Can the atom dμ⁻ bind an electron?

With rounded mass ratios and Coulomb forces alone, (d, μ⁻, e⁻) has masses 3670, 207 and 1 and charges 1, −1 and −1. In the 3D continuum (ħ = 1),
H = p₁²/7340 + p₂²/414 + p₃²/2 − 1/r₁₂ − 1/r₁₃ + 1/r₂₃.
E is the bottom of the spectrum at zero total momentum.

Bounds within the proof are rounded outwards (lower ones down, upper ones up), with their coefficients rounded in the safe direction. Percentages come from the printed numbers.

1. Splitting off the atom. The atom's reduced mass is at least 195, so its ground state φ lies at least 73.125 below its other states. Particle 3, at R from the atom's centre of mass, has a reduced mass M < 1 and feels W = 1/r₂₃ − 1/r₁₃. Write ψ = φ·f(R) + χ, with χ orthogonal to φ at each R. The energy above the atom is then χ's part, f's part and their cross term. Without the repulsion, particle 3's kinetic energy and attraction are at least the hydrogenic −M/2. So χ's part is at least 72.625‖χ‖².

2. The static potential. In φ, particles 1 and 2 form clouds e^(−7340r) and e^(−414r) about the centre of mass, so W averages to (3670 + 1/R)e^(−7340R) − (207 + 1/R)e^(−414R). With x = 207R the negative term is x(1 + x)e^(−2x)/(207R²) < 0.3/(207R²), so the average is above −0.0015/R².

3. The coupling. With t = r/R, R²/|R − r|² averages over directions to Σ t^(2ℓ)/(2ℓ + 1) for t < 1, and to Σ t^(−2ℓ−2)/(2ℓ + 1) for t > 1. The ℓ = 0 term is at most 1, and the rest integrate over ln r to Σ 1/(2ℓ(ℓ + 1)) = 1/2. A cloud e^(−2x) has the weight 4x³e^(−2x) ≤ 13.5e^(−3) < 0.68 per unit of ln r. So each term of W has a mean square below (1 + 0.68/2)/R², and, as their signs differ, ⟨W²⟩ < 2.68/R². Using up χ's margin, 2|⟨χ|W|φf⟩| ≤ 72.625‖χ‖² + 0.0370∫f²/R², since 2.68/72.625 ≤ 0.0370.

4. Hardy's inequality. The kinetic energy of f is at least ∫f²/(8R²), and 0.0015 + 0.0370 < 1/8. So no state lies below the atom, while spreading f out approaches it.

Result: E is exactly the atom's energy, −3670·207/(2·3877) ≈ −97.97, so nothing binds. The proof uses 30.8% of Hardy's term. It would still work for a third particle of mass 3.2, as 0.0015 + 2.68/(73.125 − 3.2/2) ≤ 1/(8·3.2).

Second case. With rounded mass ratios and Coulomb forces alone, (d, μ⁻, e⁺) has masses 3670, 207 and 1 and charges 1, −1 and 1. In the 3D continuum (ħ = 1),
H = p₁²/7340 + p₂²/414 + p₃²/2 − 1/r₁₂ + 1/r₁₃ − 1/r₂₃.

1. Splitting off the atom. The atom's reduced mass is at least 195, so its ground state φ lies at least 73.125 below its other states. Particle 3, at R from the atom's centre of mass, has a reduced mass M < 1 and feels W = 1/r₁₃ − 1/r₂₃. So χ's part is at least 72.625‖χ‖².

2. The static potential. In φ, particles 1 and 2 form clouds e^(−7340r) and e^(−414r) about the centre of mass, so W averages to (207 + 1/R)e^(−414R) − (3670 + 1/R)e^(−7340R). That's positive, as the attracting cloud is the wider.

3. The coupling. As in the last case.

4. Hardy's inequality. The kinetic energy of f is at least ∫f²/(8R²), and 0.0370 < 1/8.

Result: E is exactly the atom's energy, −3670·207/(2·3877) ≈ −97.97, so nothing binds. The proof uses 29.6% of Hardy's term. It would still work for a third particle of mass 3.3, as 2.68/(73.125 − 3.3/2) ≤ 1/(8·3.3).